Delsarte–Yudin and Cohn–Woo three-point bounds for 8 axes on ℝP⁵ with the Gaussian core exp(−2r²)

N = 8 undirected axes in ℝ⁶ act as classical particles. Two at an angle θ have the distance r = sin θ. The energy E sums exp(−2r²) over all 28 pairs, and E₀ is its minimum.

Bounds are rounded outwards (lower ones down, upper ones up). The percentages that pairs and triples leave or close come from the printed bounds.

With t = cos²θ, a pair has f(t) = exp(2t − 2). The zonal polynomials of ℝP⁵ are P₁ = (6t − 1)/5, P₂ = (80t² − 48t + 3)/35, P₃ = (112t³ − 120t² + 30t − 1)/21, P₄ = (2304t⁴ − 3584t³ + 1680t² − 240t + 5)/165, … By the addition theorem, each structure factor S_k = 1 + (1/4) Σ_pairs P_k(t) is a sum of squares. For h = Σ c_k P_k,
E = 32 c₀ − 4 h(1) + Σ_pairs (f − h) + 4 Σ_(k≥1) c_k S_k,
so E₀ ≥ 32 c₀ − 4 h(1) if h ≤ f and c₁, c₂, … ≥ 0.

Where should h touch f? The uniform moments are ⟨t^j⟩ = 1/6, 1/16, … If S₁ to S_m vanished, a particle's 7 partners would have Σ t^j = 8⟨t^j⟩ − 1 = 1/3, −1/2, … up to j = m. Rule m, the Gauss or Radau quadrature for these sums, puts w partners at each root t of a polynomial. As f's derivatives are nonnegative, its Hermite interpolant there is an h ≤ f. Each has c_k ≥ 0, and proves E₀ ≥ 4 Σ w f. The last column is the rule's own 1 + Σ w P_(m+1)(t), which no real configuration can make negative. All entries are calculated from the unrounded t and w.
m | polynomial | t (w) | f(t) | lower bound | S_(m+1)
1 | 21t − 1 | 1/21 (7) | 0.1489 | 4.16802 | 1.2
At m = 2, the rule has a root outside (0, 1). Rule 1 has S₃ = 1.1, S₄ = 0.87, S₅ = 1.1, S₆ = 0.89, S₇ = 1.1, and nothing negative up to k = 12, so by duality those degrees add nothing.

The tangent at t = 0.05 is, to 6 decimals,
h = 0.149569 + 0.299137(t − 0.05)
= 0.134612 + 0.299137t
= 0.184468 + 0.249281 P₁.
Here f − h = (t − 0.05)² f⁽²⁾(ξ)/2 ≥ 0, h(1) = 0.433749 and E₀ ≥ 4.1679.

Rule 1 needs equiangular axes with Σ_z (x·z)(z·y) = (4/3) x·y. Among the 6 triangles on a pair, positive minus negative products of cosines would number (−2/3)/√t = −3.0551, so 1.4725 would be positive, which isn't an integer. About one particle, each of its partners would see others at azimuthal cosines 0.179 (×1.472), −0.279 (×4.528), so (from the unrounded values) their structure factors on S⁴ would start 0, 0, 1.59, 1.13, 0.68, 1.17.

For three distinct particles x, y, z let u = x·y, v = x·z, p = y·z − uv and q = (1 − u²)(1 − v²). The zonal polynomials of the azimuths about x become Q₀ = 1, Q₁ = p, Q₂ = (5p² − q)/4, Q₃ = (7p³ − 3pq)/4, Q₄ = (21p⁴ − 14p²q + q²)/8, Q₅ = (33p⁵ − 30p³q + 5pq²)/8, … Averaged over triples, for i, j of the parity of k, M_k[i, j] = 6⟨u^i v^j Q_k⟩ + ⟨u^(i+j) (1 − u²)^k⟩ is positive semidefinite, by the same addition theorem, and the Gram determinant requires q ≥ p². A semidefinite program adds this up to total degree D, and interval arithmetic verifies its bound (D = 20 lost precision and is left out).
D | moments | nearest shells t (w) with w > 0.06, uncertified | lower bound | seconds
8 | 14 | 0.05 (7) | no gain | 0.2
12 | 33 | 0.05 (7) | no gain | 0.4
16 | 63 | 0.05 (7) | no gain | 1.2

The best of 1000 numerical descents has, numerically, 3 kinds of site (4 + 2 + 2). Its pairs lie at t = 0.006 (×4), 0.010 (×1), 0.024 (×8), 0.050 (×4), 0.071 (×4), 0.082 (×4), 0.099 (×2), 0.101 (×1), where f = 0.1370, 0.1382, 0.1421, 0.1494, 0.1559, 0.1594, 0.1650, 0.1656 (at the unrounded t). Its verified energy gives 4.16802 ≤ E₀ ≤ 4.17737. Random positions average 5.745, so the correlation energy (the amount that the upper bound saves) is 1.568. Pairs alone leave 0.60% of the correlation energy. Triples close 0% of that at D = 8, 0% at D = 12 and 0% at D = 16, leaving 0.60%.